Building a superpotential for the exponential-cosine screened Coulomb potential in two dimensions, one function at a time

In the continuum in two dimensions, H = −½∇² + V(r) in atomic units, with V(r) = −e^(−0.1r) cos(0.1r)/r. Bound the lowest level E with m = 0 by factorizing H. Errors are relative to the binding energy.

Bounds are rounded outwards (lower ones down, upper ones up). Errors come from the printed numbers, unless stated otherwise; those marked "under" are worst cases, rounded up.

For m = 0 and any φ(r), let A = d/dr − 1/(2r) + φ. On reduced radial functions H = ½A†A + L, where L = V + ½(φ′ + φ/r − φ²), so E ≥ inf L (Barta), as A†A ≥ 0. If the solution of Au = 0 has a finite norm and energy, it gives the upper bound ⟨L⟩. Maximizing inf L is a convex problem. Of 27 candidate terms, each step adds the one that does best and can be rounded and proved in interval arithmetic, with near ties going to the shorter formula. A few of the others, picked by rank, are compared with it, using unrounded and uncertified optima. The tables give each step's bounds, L at a few radii, and the time to round and prove the lower bound. Errors are measured from the middle of the node count's interval.

1. Alone, a constant leaves an error of 5.3%. Using 1/(2 + r) instead would make it 4.5 times as large, and using e^(−0.5r) instead would make it 5.0 times as large. With φ = 2, L = 1/r − 2 − cos(0.1r)e^(−0.1r)/r ≥ −2, tightest at r = ∞. Here u = √r exp(−2r).
2. Adding 1/(2 + r) removes 89% of the error. That gain would be 99% as large with e^(−0.5r), under 1% with r/(4 + r²) and under 1% with 1/r. With φ = 1.954 + 0.1/(2 + r), L = 0.977/r − 1.909058 − cos(0.1r)e^(−0.1r)/r + 0.05/(r(2 + r)) − 0.1954/(2 + r) − 0.055/(2 + r)² ≥ −1.911, tightest at r ≈ 0.19. Here u = √r (2 + r)^(−0.1) exp(−1.954r).
3. Adding r e^(−0.5r) removes 96% of the error. That gain would be 96% as large with r/(4 + r²), 74% with r/√(0.25 + r²) and under 1% with 1/√r. With φ = 1.949 + 0.102/(2 + r) + 0.025r e^(−0.5r), L = 0.9745/r − 1.8993005 − cos(0.1r)e^(−0.1r)/r + 0.051/(r(2 + r)) − 0.198798/(2 + r) + 0.025e^(−0.5r) − 0.054975r e^(−0.5r) − 0.056202/(2 + r)² − 0.00255r e^(−0.5r)/(2 + r) − 0.0003125r²e^(−r) ≥ −1.9005, tightest at r ≈ 0 and 0.43.
4. Adding e^(−0.5r) removes 50% of the error. That gain would be 93% as large with r/√(0.25 + r²). With φ = 1.949 + 0.14/(2 + r) + 0.0245r e^(−0.5r) − 0.01892e^(−0.5r), φ′ = −0.14/(2 + r)² + 0.01225(2 − r)e^(−0.5r) + 0.00946e^(−0.5r) and L ≥ −1.90031, tightest at r ≈ 0.11 and 0.71.
5. Adding e^(−2r) removes 97% of the error. That gain would be 88% as large with r/(4 + r²). With φ = 1.949 + 0.34/(2 + r) + 0.005435r e^(−0.5r) − 0.105717e^(−0.5r) − 0.0132819e^(−2r), φ′ = −0.34/(2 + r)² + 0.0027175(2 − r)e^(−0.5r) + 0.0528585e^(−0.5r) + 0.0265638e^(−2r) and L ≥ −1.9001237, tightest at r ≈ 0.066, 0.37 and 1.2.

A validated node count gives −1.90011893 < E < −1.90011891.
step | lower | error | upper | error | L(0.03) | L(0.17) | L(0.42) | L(0.84) | L(2) | time
1 | −2 | 5.3% | −1.900118906 | under 2×10⁻⁶% | −1.900 | −1.900 | −1.900 | −1.900 | −1.901 | 4 ms
2 | −1.911 | 0.57% | −1.900092 | 0.0014% | −1.864 | −1.911 | −1.905 | −1.891 | −1.868 | 30 ms
3 | −1.9005 | 0.020% | −1.90011834 | 0.000031% | −1.90047 | −1.90042 | −1.90049 | −1.89998 | −1.89198 | 70 ms
4 | −1.90031 | 0.010% | −1.90011874 | 9.5×10⁻⁶% | −1.89969 | −1.90027 | −1.90022 | −1.90027 | −1.89522 | 80 ms
5 | −1.9001237 | 0.00025% | −1.900118919 | under 6×10⁻⁷% | −1.9001192 | −1.9001221 | −1.9001234 | −1.9001196 | −1.899878 | 0.2 s

Refitting without one term multiplies the final unrounded error by 52 (a constant), 69 (1/(2 + r)), 26 (r e^(−0.5r)), 50 (e^(−0.5r)) and 41 (e^(−2r)).